Proving the ground-state spin of a tetrahedron as a site energy varies

The four sites have one orbital each, and the six bonds are 1–2–3–4, 1–3, 1–4 and 2–4. The Hamiltonian is H = −t Σ hᵢⱼ + U Σ nᵢ↑nᵢ↓, where hᵢⱼ = Σσ (c†ᵢσ cⱼσ + h.c.) hops along a bond. Here t = −1 and U = 4, so energies are in units of |t|.

Let H(λ) be this Hamiltonian with the energy of sites 1 and 2 raised by λ. E(S) is the finite model's lowest energy with four electrons and total spin S. Which spin is lowest at each point of 1 ≤ λ ≤ 5?

Lower bounds are rounded down (after a tiny safety margin that can shift even round values), intervals where the spin is proved are rounded inwards, and those that contain a crossing outwards. Percentages come from the printed intervals.

Values on a grid prove nothing in between, but each E is a minimum of functions linear in λ, and so is concave. It therefore lies above the chord through any two lower bounds, between their points, and below the straight line ⟨H(λ)⟩ of any one trial state, whose slope is that state's occupation of the shifted sites. The lower bounds below come from verified Cholesky factorizations (the numbers of multiplets are 20 for S = 0 and 15 for S = 1; 0.07 s in all), and the lines from the lowest state at each point, rounded upwards.

λ | E(0) ≥ | line above E(0) | E(1) ≥ | line above E(1) | other spins ≥
1 | −0.1468 | −2.058 + 1.9114λ | −0.0339 | −1.7608 + 1.727λ | 1.9999
1.6 | 0.9832 | −1.9845 + 1.8549λ | 0.9830 | −1.6743 + 1.6609λ | 3.1999
2 | 1.7173 | −1.9127 + 1.8151λ | 1.6375 | −1.5849 + 1.6113λ | 3.9999
3 | 3.2951 | −0.7365 + 1.344λ | 3.1821 | −1.2482 + 1.4769λ | 5.9999
3.5 | 3.9020 | 0.0902 + 1.0892λ | 3.9038 | −1.0326 + 1.4105λ | 6.9999
5 | 5.1411 | 1.9884 + 0.6306λ | 5.8891 | −0.3495 + 1.2478λ | 9.9999

The lines above E(0) from λ = 3.5 and 5 meet at λ ≈ 4.1391, at a height of 4.5985. The nearest rival chord, under E(1), is at 4.7497 there and clears both ends too, so S = 0 on that whole interval. Between λ = 3.5 and 3, the chord under E(1) minus the line 0.0902 + 1.0892λ above E(0) goes from 0.0014 to −0.1757, which gives S = 0 from 3.5 down to 3.4961. Between λ = 3 and 3.5, the chord under E(0) minus the line −1.2482 + 1.4769λ above E(1) goes from 0.1126 to −0.01895, which gives S = 1 from 3 up to 3.427. The points were chosen one at a time, each near the middle of a long stretch that was still open. Using every interval's chords and the lines from its two ends, they decide this much:

point added | proved | share of the range left open
1 and 5 | S = 0 on (1, 1.26) and (4.13, 5) | 72%
2 | S = 0 on (1, 1.46) and (4.05, 5); S = 1 on (1.69, 2.16) | 53%
3 | S = 0 on (1, 1.46) and (3.97, 5); S = 1 on (1.69, 3.2) | 25%
3.5 | S = 0 on (1, 1.46) and (3.5, 5); S = 1 on (1.69, 3.48) | 6.3%
1.6 | S = 0 on (1, 1.5978) and (3.4961, 5); S = 1 on (1.5998, 3.489) | 0.23%

The singlet and the triplet cross somewhere in 1.5978 ≤ λ ≤ 1.5998. At λ = 1.6 their lines' slopes are 1.8549 and 1.6609, so raising λ favours the triplet. The triplet and the singlet cross somewhere in 3.4890 ≤ λ ≤ 3.4961. At λ = 3.5 their lines' slopes are 1.4105 and 1.0892, so raising λ favours the singlet.